Is there a bond in the 8iδ state of CH⁶⁺?

An electron in ℝ³ has H = −½Δ − 6/r_A − 1/r_B in atomic units, with A and B fixed R apart. In ξ = (r_A+r_B)/R and η = (r_B−r_A)/R, the level that becomes 8i in the united atom, 8iδ, has axial angular momentum m = 2, one node in ξ and 4 nodes in η. With its energy E(R), does W = E + 6/R have a well, or dip under its limit at infinite R?

Bounds are rounded outwards (lower ones down, upper ones up), with distances after "good to" rounded up. The percentage and the limit on t come from the printed numbers, and are rounded down.

4dδ, 5fδ, 6gδ, 7hδ and 8iδ never cross, so at large R they end at −9/8 (n = 4 on A), −18/25 (n = 5 on A), −1/2 (n = 6 on A), −18/49 (n = 7 on A) and −9/32 (n = 8 on A), 8iδ with parabolic numbers n₁ = 1, n₂ = 4. There W ≈ −9/32 + 5/R − 6/R² + 8/R³ (uncertified), which repels at long range through the charges 1 and 5 of the fragments.

With E = −2p²/R², 2r_Ar_B(H−E) is the sum of X = −∂(ξ²−1)∂ + 4/(ξ²−1) + p²(ξ²−1) − 7Rξ on ξ > 1 and Y = −∂(1−η²)∂ + 4/(1−η²) + p²(1−η²) − 5Rη on |η| < 1. X's second eigenvalue α and Y's fifth β grow with p and cancel at the level, so 8iδ lies above a trial energy exactly when α + β > 0 there. On Laguerre and Legendre series, X and Y are diagonal plus a sum of squares. Dropping the squares beyond a cut gives exact floors under α and β, and zeroing the coefficients beyond it gives ceilings. At R = 18, cuts at N Laguerre and L Legendre terms give:
N | L | W ≥ | W ≤ | above −9/32?
3 | 6 | −0.494 | 0.076 | undecided
3 | 8 | −0.261 | 0.032 | yes
3 | 10 | −0.135 | 0.003 | yes
4 | 12 | −0.033 | −0.014 | yes
4 | 14 | −0.019 | −0.016 | yes

By the virial theorem the product RE falls as R grows, with slope −⟨−½Δ⟩. So a floor under E at R keeps W ≥ −9/32 inwards as far as (RE + 6)/(−9/32). From R = 120:
E(120) ≥ −0.29, so RW ≥ 120×(−0.29) + 6 = −28.8, good to 103.
E(103) ≥ −0.292, so RW ≥ 103×(−0.292) + 6 = −24.076, good to 86.
E(86) ≥ −0.294, so RW ≥ 86×(−0.294) + 6 = −19.284, good to 69.
E(69) ≥ −0.297, so RW ≥ 69×(−0.297) + 6 = −14.493, good to 52.
E(52) ≥ −0.303, so RW ≥ 52×(−0.303) + 6 = −9.756, good to 35.
E(35) ≥ −0.315, so RW ≥ 35×(−0.315) + 6 = −5.025, good to 18.
E(18) ≥ −0.351, so RW ≥ 18×(−0.351) + 6 = −0.318, good to 2.
E(2) ≥ −0.385, so RW ≥ 2×(−0.385) + 6 = 5.23, which isn't negative.
These 8 steps (0.1 s) prove W ≥ −9/32 for all R ≤ 120. They exclude neither a well above −9/32 nor one beyond 120. The 5/R alone would allow steps of 5/(9/32) ≈ 17.8; the first is 17, and the shortest but the last 16.

At R = 18, E ≤ −0.3500 lies at least 0.0687 under −9/32, which is at least 20.6% of the repulsion 6/18. Multiplying both charges by t and dividing R by t multiplies E by t² and the repulsion by t³, so 8iδ would dip under its limit for t < 0.206.